Li²⁺ in a spherical cavity: local-energy bounds

In atomic units, H = −½∇² − 3/r acts in the 3D continuum region r < 0.5, with ψ = 0 at r = 0.5. Bound E, the lowest level with ℓ = 1, from both sides. Levels are counted within that sector.

Bounds, including intermediate ones, are rounded outwards (lower ones down, upper ones up). Gaps and shortfalls come from the printed numbers.

Removing the wall at r = 0.5 lowers every level, to the Coulomb level n = 1 + 1 = 2, so E ≥ −3²/(2·2²) = −1.125. A share 0.17 of the kinetic energy holds −3/r above its level n = 2, −1.125/0.17. The other 0.83 sees the empty cavity, whose lowest level exceeds 40.38, so E ≥ 0.83·40.38 − 1.125/0.17 ≥ 26.89. The tangent 3/r ≤ (11/32)/r² + 72/11 turns the empty cavity's Bessel order 3/2 into 5/4. That function's first positive zero exceeds 4.165, so E ≥ 4.165²/0.5 − 72/11 ≥ 28.14.

Put r = ½x and write the radial function as r f(x). On 0 < x < 1,
  Hf = [−2x f″ − 8f′ − 6f]/x.
The boundary condition is f(1) = 0. If f > 0 inside, E lies between the extremes of the local energy e = Hf/f (Barta). For e to stay finite, f needs f′(0) = −(3/4)f(0) (the cusp) and f″(1) = −4f′(1).

For f = a₀ + a₁x + a₂x² + a₃x³ that means 3a₀ + 4a₁ = 0, a₀ + a₁ + a₂ + a₃ = 0 and 2a₁ + 5a₂ + 9a₃ = 0, so f = 16 − 12x − 15x² + 11x³ = (1 − x)(16 + 4x − 11x²). Then e = (372 + 66x)/(16 + 4x − 11x²), which is least near x = 0.05 and greatest at x = 1, so 23.2 ≤ E ≤ 146/3.

Degree 4 allows:
  f = (1 − x)(4 + x − 4x² + x³) = 4 − 3x − 5x² + 5x³ − x⁴,
  f′ = −3 − 10x + 15x² − 4x³,
  f″ = −10 + 30x − 12x²,
  x·Hf = 118x − 150x² + 26x³ + 6x⁴,
  e = (118 − 32x − 6x²)/(4 + x − 4x² + x³).
Expand both polynomials in x^j(1 − x)^(3 − j):
j | numerator | denominator | ratio
0 | 118 | 4 | 29.5
1 | 322 | 13 | 24.8
2 | 284 | 10 | 28.4
3 | 80 | 2 | 40.0
The denominators are positive, so f has no other zero and e is a weighted mean of the ratios. Rows 1 and 3, rounded outwards, prove 24.7 ≤ E ≤ 40.0.

Degree 8 does better:
  f = (1 − x)(280 + 70x − 274x² − 47x³ + 104x⁴ + 23x⁵ − 37x⁶ + 8x⁷) = 280 − 210x − 344x² + 227x³ + 151x⁴ − 81x⁵ − 60x⁶ + 45x⁷ − 8x⁸,
  f′ = −210 − 688x + 681x² + 604x³ − 405x⁴ − 360x⁵ + 315x⁶ − 64x⁷,
  f″ = −688 + 1362x + 1812x² − 1620x³ − 1800x⁴ + 1890x⁵ − 448x⁶,
  x·Hf = 8140x − 6108x² − 9818x³ + 5574x⁴ + 6966x⁵ − 5940x⁶ + 1138x⁷ + 48x⁸,
  e = (8140 + 2032x − 7786x² − 2212x³ + 4754x⁴ − 1186x⁵ − 48x⁶)/(280 + 70x − 274x² − 47x³ + 104x⁴ + 23x⁵ − 37x⁶ + 8x⁷).
Expand both polynomials in x^j(1 − x)^(7 − j):
j | numerator | denominator | ratio
0 | 8140 | 280 | 29.0714
1 | 59012 | 2030 | 29.0700
2 | 175346 | 6026 | 29.0982
3 | 274238 | 9433 | 29.0722
4 | 243586 | 8376 | 29.0814
5 | 123364 | 4243 | 29.0747
6 | 33236 | 1143 | 29.0779
7 | 3694 | 127 | 29.0866
Rows 1 and 2, rounded outwards, prove 29.0699 ≤ E ≤ 29.0983. Subdivision sharpens that to 29.0713 ≤ E ≤ 29.0867, with e least near x = 0.009.

The next level in the sector is Δ ≈ 76.0 higher. Polynomials fitted to flatten e about a numerical solution's energy, checked exactly, give:
degree | lower | upper | gap/Δ | seconds
5 | 28.5 | 29.7 | 0.016 | 0.008
7 | 29.067 | 29.091 | 3.2e-4 | 0.01
9 | 29.07933 | 29.07960 | 3.6e-6 | 0.02
11 | 29.0794616 | 29.0794636 | 2.6e-8 | 0.02

At E ≈ 29.08 the eigenfunction's series begins 1 − 0.75x − 1.23x² + 0.811x³ + 0.551x⁴ − 0.336x⁵, and f/280 begins 1 − 0.75x − 1.23x² + 0.811x³ + 0.539x⁴ − 0.289x⁵. The printed f of degree 8 has ⟨r⟩ ≈ 0.2881, against 0.2881 for the eigenfunction (both uncertified). Its bounds are 2.0e-4 Δ apart, while its mean energy agrees with E to 1e-8 Δ. The comparison bounds fall short of the best upper bound by 0.40 Δ (free atom), 0.029 Δ (shared kinetic energy) and 0.012 Δ (inverse-square tangent).

Local-energy bounds on the lowest level at four values of ℓ:
ℓ | lower | upper
0 | 3.933 | 3.934
1 | 29.079 | 29.080
2 | 56.563 | 56.564
3 | 88.532 | 88.533
So E lies above the lowest level of ℓ = 0, and below every level of ℓ = 2 and 3.